Traces of powers of H for a multi-spin Ising model in a transverse field on two triangles that share a side

Each site has a spin ½ with Pauli matrices X, Y, Z, and a string is a product of these. From symmetries and four moments of the spectrum, bound the lowest eigenvalue E₀ of
  (a) H = Z₁Z₂Z₃ + Z₂Z₃Z₄ − 5X₁ − 5X₂ − 5X₃ − 5X₄
  (b) H = 2Z₁Z₂Z₃ + 2Z₂Z₃Z₄ − X₁ − X₂ − X₃ − X₄

Bounds are rounded outwards (lower ones down, upper ones up). Percentages come from the rounded numbers as printed.

(a) Let τ be the trace divided by 16, which picks out the constant term. Then τ(H) = 0 and τ(H²) = 1 + 1 + 25 + 25 + 25 + 25 = 102. The commuting pairs give
  2(Z₁Z₂Z₃)(Z₂Z₃Z₄) = 2Z₁Z₄
  2(Z₁Z₂Z₃)(−5X₄) = −10Z₁Z₂Z₃X₄
  2(Z₂Z₃Z₄)(−5X₁) = −10X₁Z₂Z₃Z₄
  2(−5X₁)(−5X₂) = 50X₁X₂
  2(−5X₁)(−5X₃) = 50X₁X₃
  2(−5X₁)(−5X₄) = 50X₁X₄
  2(−5X₂)(−5X₃) = 50X₂X₃
  2(−5X₂)(−5X₄) = 50X₂X₄
  2(−5X₃)(−5X₄) = 50X₃X₄
so H² = 102 + 2Z₁Z₄ − 10Z₁Z₂Z₃X₄ − 10X₁Z₂Z₃Z₄ + 50X₁X₂ + 50X₁X₃ + 50X₁X₄ + 50X₂X₃ + 50X₂X₄ + 50X₃X₄. Pairing equal strings, τ(H³) = 0 and τ(H⁴) = 102² + 2² + 10² + 10² + 50² + 50² + 50² + 50² + 50² + 50² = 25608.

By Samuelson's inequality, a value taken by a fraction w of a list is within √(variance·(1/w − 1)) of its mean. With w = 1/16, E₀ ≥ −√(102·15) = −3√170 ≥ −39.1153.

The string Y₁Y₂Y₃Y₄ anticommutes with every term, so −E₀ is a level of equal multiplicity, and E₀² fills at least 1/8 of the spectrum of H². For H², the variance is τ(H⁴) − τ(H²)². Here the mean is 102 and the variance is 25608 − 10404 = 15204. So E₀² ≤ 102 + √(15204·7) = 102 + 14√543, and E₀ ≥ −20.6938.

The best mixed state proportional to (H − b)² has as its energy the lower root of τ(H²)x² − τ(H³)x − τ(H²)². From 102x² − 10404 = 0, E₀ ≤ −√102 ≤ −10.0995. To do better, take the state with X₁ = X₂ = X₃ = X₄ = 1. Only products of the fixed strings have nonzero means, so ⟨Z₁Z₂Z₃⟩ = ⟨Z₂Z₃Z₄⟩ = 0. This gives ⟨H⟩ = −5 − 5 − 5 − 5 = −20.

Hence −20.6938 ≤ E₀ ≤ −20, a gap of 3.5% of the trial energy's depth below the spectrum's mean (at 0). Numerically (uncertified) E₀ ≈ −20.0667, so the lower bound has 90% of the slack.

(b) Here τ(H²) = 4 + 4 + 1 + 1 + 1 + 1 = 12. The commuting pairs give
  2(2Z₁Z₂Z₃)(2Z₂Z₃Z₄) = 8Z₁Z₄
  2(2Z₁Z₂Z₃)(−X₄) = −4Z₁Z₂Z₃X₄
  2(2Z₂Z₃Z₄)(−X₁) = −4X₁Z₂Z₃Z₄
  2(−X₁)(−X₂) = 2X₁X₂
  2(−X₁)(−X₃) = 2X₁X₃
  2(−X₁)(−X₄) = 2X₁X₄
  2(−X₂)(−X₃) = 2X₂X₃
  2(−X₂)(−X₄) = 2X₂X₄
  2(−X₃)(−X₄) = 2X₃X₄
so H² = 12 + 8Z₁Z₄ − 4Z₁Z₂Z₃X₄ − 4X₁Z₂Z₃Z₄ + 2X₁X₂ + 2X₁X₃ + 2X₁X₄ + 2X₂X₃ + 2X₂X₄ + 2X₃X₄. Pairing equal strings, τ(H³) = 0 and τ(H⁴) = 12² + 8² + 4² + 4² + 2² + 2² + 2² + 2² + 2² + 2² = 264.

With w = 1/16, E₀ ≥ −√(12·15) = −6√5 ≥ −13.4165.

The string Y₁Y₂Y₃Y₄ anticommutes with every term, so E₀² fills at least 1/8 of the spectrum of H². Here the mean is 12 and the variance is 264 − 144 = 120. So E₀² ≤ 12 + √(120·7) = 12 + 2√210, and E₀ ≥ −6.4018.

From 12x² − 144 = 0, E₀ ≤ −2√3 ≤ −3.4641. To do better, start from the state with X₁ = X₂ = X₃ = X₄ = 1. With c = cos θ and s = sin θ, U = exp(iθG/2) has U†PU = cP + i·sPG if P anticommutes with G. Apply U in turn for
  G = Z₂Z₃Y₄, c₁ = 4/5, s₁ = −3/5
  G = Y₁Z₂Z₃, c₂ = 4/5, s₂ = −3/5
Only products of the fixed strings have nonzero means in the starting state, so ⟨Z₁Z₂Z₃⟩ = s₂ = −3/5, ⟨Z₂Z₃Z₄⟩ = s₁ = −3/5, ⟨X₁⟩ = c₂ = 4/5, ⟨X₂⟩ = ⟨X₃⟩ = c₁c₂ = 16/25, ⟨X₄⟩ = c₁ = 4/5. This gives ⟨H⟩ = 2·(−3/5) + 2·(−3/5) − 4/5 − 16/25 − 16/25 − 4/5 = −5.28.

Hence −6.4018 ≤ E₀ ≤ −5.28, a gap of 21% of the trial energy's depth below the spectrum's mean (at 0). Numerically E₀ ≈ −5.3627, so the lower bound has 93% of the slack.